28 free fermions in a heptomino

· · · A
B C D E
F G · ·

A to G are unit squares. Spinless fermions fill the lowest 28 levels λₙ of the continuum −∇² in their union, which has hard walls. Bound each level and the total energy. Which level is sin πx sin πy?

Bounds are rounded outwards (lower ones down, upper ones up). Gaps and percentages come from the printed bounds.

With area 7, the Li–Yau bound on the sum is 2π×28²/7 ≥ 703.7. Cutting the region into rectangles, and freeing each side that isn't entirely wall, lowers every level. A rectangle's levels are π² times the sum of (half-waves/length)² along x and y:

piece | size | hard on | levels/π²
AE | 1×2 | right, bottom, top | (1/2)² + (1/2)² = 1/2; (1/2)² + 1 = 5/4; (1/2)² + (3/2)² = 5/2; (3/2)² + (1/2)² = 5/2; (3/2)² + 1 = 13/4; (1/2)² + 2² = 17/4; (3/2)² + (3/2)² = 9/2; too high: (3/2)² + 2² = 25/4
BCFG | 2×2 | left, bottom, top | (1/4)² + (1/2)² = 5/16; (3/4)² + (1/2)² = 13/16; (1/4)² + 1 = 17/16; (3/4)² + 1 = 25/16; (5/4)² + (1/2)² = 29/16; (1/4)² + (3/2)² = 37/16; (5/4)² + 1 = 41/16; (3/4)² + (3/2)² = 45/16; (7/4)² + (1/2)² = 53/16; (5/4)² + (3/2)² = 61/16; (1/4)² + 2² = 65/16; (7/4)² + 1 = 65/16; (3/4)² + 2² = 73/16; (7/4)² + (3/2)² = 85/16; (9/4)² + (1/2)² = 85/16; (5/4)² + 2² = 89/16; too high: (9/4)² + 1 = 97/16
D | 1×1 | bottom, top | 0 + 1 = 1; 1 + 1 = 2; 0 + 2² = 4; 1 + 2² = 5; 2² + 1 = 5; too high: 2² + 2² = 8

Hard partitions raise every level:

piece | size | levels/π²
AE | 1×2 | 1 + (1/2)² = 5/4; 1 + 1 = 2; 1 + (3/2)² = 13/4; 2² + (1/2)² = 17/4; 1 + 2² = 5; 2² + 1 = 5; 2² + (3/2)² = 25/4; 1 + (5/2)² = 29/4; too high: 2² + 2² = 8
BCFG | 2×2 | (1/2)² + (1/2)² = 1/2; (1/2)² + 1 = 5/4; 1 + (1/2)² = 5/4; 1 + 1 = 2; (1/2)² + (3/2)² = 5/2; (3/2)² + (1/2)² = 5/2; 1 + (3/2)² = 13/4; (3/2)² + 1 = 13/4; (1/2)² + 2² = 17/4; 2² + (1/2)² = 17/4; (3/2)² + (3/2)² = 9/2; 1 + 2² = 5; 2² + 1 = 5; (3/2)² + 2² = 25/4; 2² + (3/2)² = 25/4; (1/2)² + (5/2)² = 13/2; (5/2)² + (1/2)² = 13/2; 1 + (5/2)² = 29/4; (5/2)² + 1 = 29/4; too high: 2² + 2² = 8
D | 1×1 | 1 + 1 = 2; 1 + 2² = 5; 2² + 1 = 5; too high: 2² + 2² = 8

Crouzeix–Raviart levels μₙ on triangles of diameter at most h give 1/λₙ ≤ 1/μₙ + (0.1893h)² (Liu). This proves λ₃₀ ≥ 68.9, which lets the Lehmann–Goerisch method turn 29 piecewise polynomial Ritz functions into lower bounds. Level by level, there are four lower bounds and two upper ones:

n | ≥ cut | ≥ enclosing 4×3 box | ≥ Liu | ≥ Lehmann | ≤ Ritz | ≤ partitioned
1 | 3.08 | 1.71 | 4.68 | 4.6987 | 4.6989 | 4.94
2 | 4.93 | 3.56 | 9.24 | 9.2974 | 9.2975 | 12.34
3 | 8.01 | 5.00 | 10.55 | 10.6062 | 10.6063 | 12.34
4 | 9.86 | 6.64 | 12.27 | 12.3144 | 12.3145 | 12.34
5 | 10.48 | 6.85 | 14.10 | 14.1457 | 14.1458 | 19.74
6 | 12.33 | 9.93 | 17.05 | 17.1318 | 17.1319 | 19.74
7 | 15.42 | 10.48 | 19.64 | 19.7392 | 19.7393 | 19.74
8 | 17.88 | 10.96 | 22.42 | 22.5562 | 22.5563 | 24.68
9 | 19.73 | 12.33 | 24.37 | 24.4948 | 24.4949 | 24.68
10 | 22.82 | 14.25 | 26.38 | 26.5372 | 26.5373 | 32.08
11 | 24.67 | 15.42 | 30.33 | 30.5559 | 30.5560 | 32.08
12 | 24.67 | 16.51 | 31.30 | 31.5571 | 31.5573 | 32.08
13 | 25.29 | 18.16 | 31.70 | 31.9840 | 31.9841 | 41.95
14 | 27.75 | 19.73 | 36.72 | 37.0558 | 37.0560 | 41.95
15 | 32.07 | 19.80 | 39.25 | 39.6289 | 39.6291 | 41.95
16 | 32.69 | 20.01 | 41.49 | 41.8363 | 41.8366 | 44.42
17 | 37.62 | 23.09 | 42.30 | 42.7464 | 42.7466 | 49.35
18 | 39.47 | 23.30 | 43.35 | 43.7172 | 43.7175 | 49.35
19 | 40.09 | 25.29 | 45.49 | 45.9502 | 45.9505 | 49.35
20 | 40.09 | 26.59 | 46.89 | 47.3761 | 47.3764 | 49.35
21 | 41.94 | 27.41 | 48.81 | 49.3477 | 49.3482 | 49.35
22 | 44.41 | 28.03 | 48.81 | 49.3477 | 49.3482 | 49.35
23 | 45.03 | 29.88 | 52.78 | 53.4823 | 53.4828 | 61.69
24 | 49.34 | 31.32 | 56.06 | 56.7618 | 56.7630 | 61.69
25 | 49.34 | 32.07 | 57.87 | 58.7334 | 58.7344 | 61.69
26 | 52.43 | 32.96 | 60.73 | 61.6554 | 61.6569 | 64.16
27 | 52.43 | 32.96 | 63.08 | 63.8800 | 63.8870 | 64.16
28 | 54.89 | 34.61 | 63.58 | 64.4254 | 64.4313 | 71.56

Below, bracketing sums the cut and partitioned columns, and the finer Liu row and the last row sum theirs. The other rows are separate runs. Rows with a polynomial degree use Lehmann–Goerisch and Ritz, on meshes that are plain or graded towards the re-entrant corners. Liu's totals are compared with the last upper bound.

method | size | total ≥ | total ≤ | gap/upper | time
bracketing | 3 and 3 pieces | 838 | 1099 | 24% | –
Liu, h = 0.25 | 644 edges | 871.9 | – | 14% | 0.1 s
Liu, h = 0.063 | 10640 edges | 1001 | – | 1.0% | 2.4 s
degree 2 | 197 functions | no bound, as Ritz value 29 is 71.01 | 1047 | – | 20 ms
degree 3 | 463 functions | 992 | 1015 | 2.3% | 70 ms
degree 3, graded | 667 functions | 996 | 1014 | 1.8% | 90 ms
degree 5, graded | 2491 functions | 1011.563 | 1011.585 | 0.0022% | 0.3 s

The function sin πx sin πy vanishes on every grid line, so 2π² = 19.739… is an exact level. Only the enclosure of λ₇ contains it, so it is that level, and simple. It has 7 nodal domains, which is all that Courant's theorem allows.